Certifying the spin gap of a sawtooth ring of 3 triangles in the Hubbard model

The six sites have one orbital each, and the nine bonds are 1–2–3, 1–3, 1–4, 1–5, 2–4, 2–6, 3–5 and 3–6. The Hamiltonian is H = −t Σ hᵢⱼ + Σ εᵢnᵢ + U Σ nᵢ↑nᵢ↓, where hᵢⱼ = Σσ (c†ᵢσ cⱼσ + h.c.) hops along a bond. Here t = 1 and U = 8, so energies are in units of t. The site energy εᵢ is −3 on sites 1, 2 and 3, and 0 elsewhere.

For five electrons in this finite lattice model, E(S) is the lowest energy with total spin S. Which spin lies lowest, and by how much?

Bounds are rounded outwards (lower ones down, upper ones up, after a tiny safety margin that can shift even round values). Gaps and percentages come from the rounded numbers.

The one-electron levels are −5.702, −2.414 (twice), 0.414 (twice) and 0.702, so five free electrons leave an open shell, with three in the two orbitals at −2.414.

S | multiplets | free electrons | E(S) ≤ (numerical eigenvector)
1/2 | 210 | −18.65 | −12.368
3/2 | 84 | −15.82 | −11.497
5/2 | 6 | −9.70 | −9.701

The trial states suggest Δ = E(3/2) − E(1/2) ≈ 0.871, but a positive lower bound on Δ needs a lower bound on E(3/2) above −12.368. We minimize ⟨H⟩ over moments for which ⟨A†B⟩ is a positive semidefinite matrix, and verify the dual solution in interval arithmetic. The sector enters as ⟨A†Z⟩ = 0 for Z = Σnᵢ − 5 and the total Sᶻ − S and S⁺, which annihilate a multiplet's top state. Operators that lead to an impossible sector are set to annihilate the state. Moments are averaged over the six permutations of the sites that preserve H. Rung 0 draws A and B from 1, cᵢσ, nᵢ, nᵢ↑nᵢ↓, cᵢ↑cᵢ↓ and the spins Sᵢ, and each later rung adds a family, all together with adjoints, spin-rotated images and i ↔ j.

rung | added | moments | seconds | E(1/2) ≥ | E(3/2) ≥ | Δ ≥ | Δ ≤
0 | – | 52 and 52 | 0.06 | −16.995 | −15.001 | −2.633 | 5.498
1 | nᵢ↓cᵢ↑ on the 6 sites | 72 and 72 | 0.07 | −13.355 | −12.500 | −0.132 | 1.858
2 | Sᶻᵢcⱼ↑ + S⁻ᵢcⱼ↓ on the 9 bonds | 173 and 173 | 0.2 | −12.839 | −11.831 | 0.537 | 1.342
3 | Sᶻᵢcₖ↑ + S⁻ᵢcₖ↓ on the 6 pairs i, k two bonds apart | 276 and 276 | 0.4 | −12.722 | −11.772 | 0.596 | 1.225
4 | nᵢcⱼ↑ on the 9 bonds | 428 and 428 | 1.5 | −12.663 | −11.684 | 0.684 | 1.166
5 | S⁺ᵢcⱼ↓ on the 9 bonds | 575 and 575 | 4.9 | −12.607 | −11.544 | 0.824 | 1.110
6 | Sᶻᵢ(nⱼ↓ − ½)cⱼ↑ + S⁻ᵢ(nⱼ↑ − ½)cⱼ↓ on the 9 bonds | 851 and 851 | 9.9 | −12.527 | −11.512 | 0.856 | 1.030
7 | c†ᵢσ cⱼσ′ and cᵢσ cⱼσ′ on the 9 bonds | 908 and 908 | 21 | −12.506 | −11.509 | 0.859 | 1.009

Rung 2 is the first to prove Δ > 0, and the last bracket is 17% as wide as the expected gap. For the other spins, a certified diagonalization gives E(5/2) ≥ −9.702. So the ground state is a doublet, and these bounds put every other spin at least 0.859 higher. Here the sectors are small enough for verified Cholesky factorizations of H − E. With the numerical eigenvectors they give −12.3684 ≤ E(1/2) ≤ −12.3683 and −11.4979 ≤ E(3/2) ≤ −11.4978, so 0.8704 ≤ Δ ≤ 0.8706. The differences of each rung's two lower bounds, 0.855, 1.008, 0.950, 0.979, 1.063, 1.015 and 0.997 from rung 1 on, are only estimates. At rung 7, a rotation-invariant mixture with only ⟨S²⟩ ≥ 15/4 has 333 moments and gives E(3/2) ≥ −11.977, a loss of 0.468. Keeping Sᶻ = 3/2 but dropping the condition on S⁺ gives −11.509, with no loss at these digits.

Some uncertified moments at rung 7, beside the symmetry-averaged trial states', are:

moment | S = 1/2, optimum | S = 1/2, trial | S = 3/2, optimum | S = 3/2, trial
⟨Sᶻ₁⟩ | 0.063 | 0.068 | 0.220 | 0.216
⟨Sᶻ₄⟩ | 0.104 | 0.098 | 0.280 | 0.284
⟨h₁₂⟩ | 0.458 | 0.441 | 0.505 | 0.543
⟨h₁₄⟩ | 0.752 | 0.738 | 0.491 | 0.476
electrons per orbital at −5.702 | 1.710 | 1.688 | 1.626 | 1.628
electrons per orbital at −2.414 | 1.107 | 1.108 | 0.940 | 0.939
electrons per orbital at 0.414 | 0.377 | 0.361 | 0.360 | 0.270
electrons per orbital at 0.702 | 0.322 | 0.374 | 0.775 | 0.954

For other values of U the first rungs give these lower bounds on Δ.

U | E(1/2) ≤ | E(3/2) ≤ | difference | rung 1 | rung 2 | rung 3 | rung 4 | rung 5 | rung 6 | rung 7
−8 | −33.235 | −23.311 | 9.924 | 9.770 | 9.797 | 9.845 | 9.880 | 9.916 | 9.919 | 9.920
−2 | −21.981 | −17.600 | 4.381 | 4.345 | 4.355 | 4.366 | 4.375 | 4.380 | 4.380 | 4.380
1 | −17.189 | −14.978 | 2.211 | 2.184 | 2.200 | 2.203 | 2.208 | 2.210 | 2.210 | 2.210
2 | −15.943 | −14.195 | 1.748 | 1.612 | 1.703 | 1.716 | 1.735 | 1.746 | 1.747 | 1.747
4 | −14.126 | −12.876 | 1.250 | 0.721 | 1.078 | 1.112 | 1.180 | 1.237 | 1.243 | 1.244
16 | −11.317 | −10.763 | 0.554 | −0.497 | 0.210 | 0.269 | 0.370 | 0.515 | 0.547 | 0.549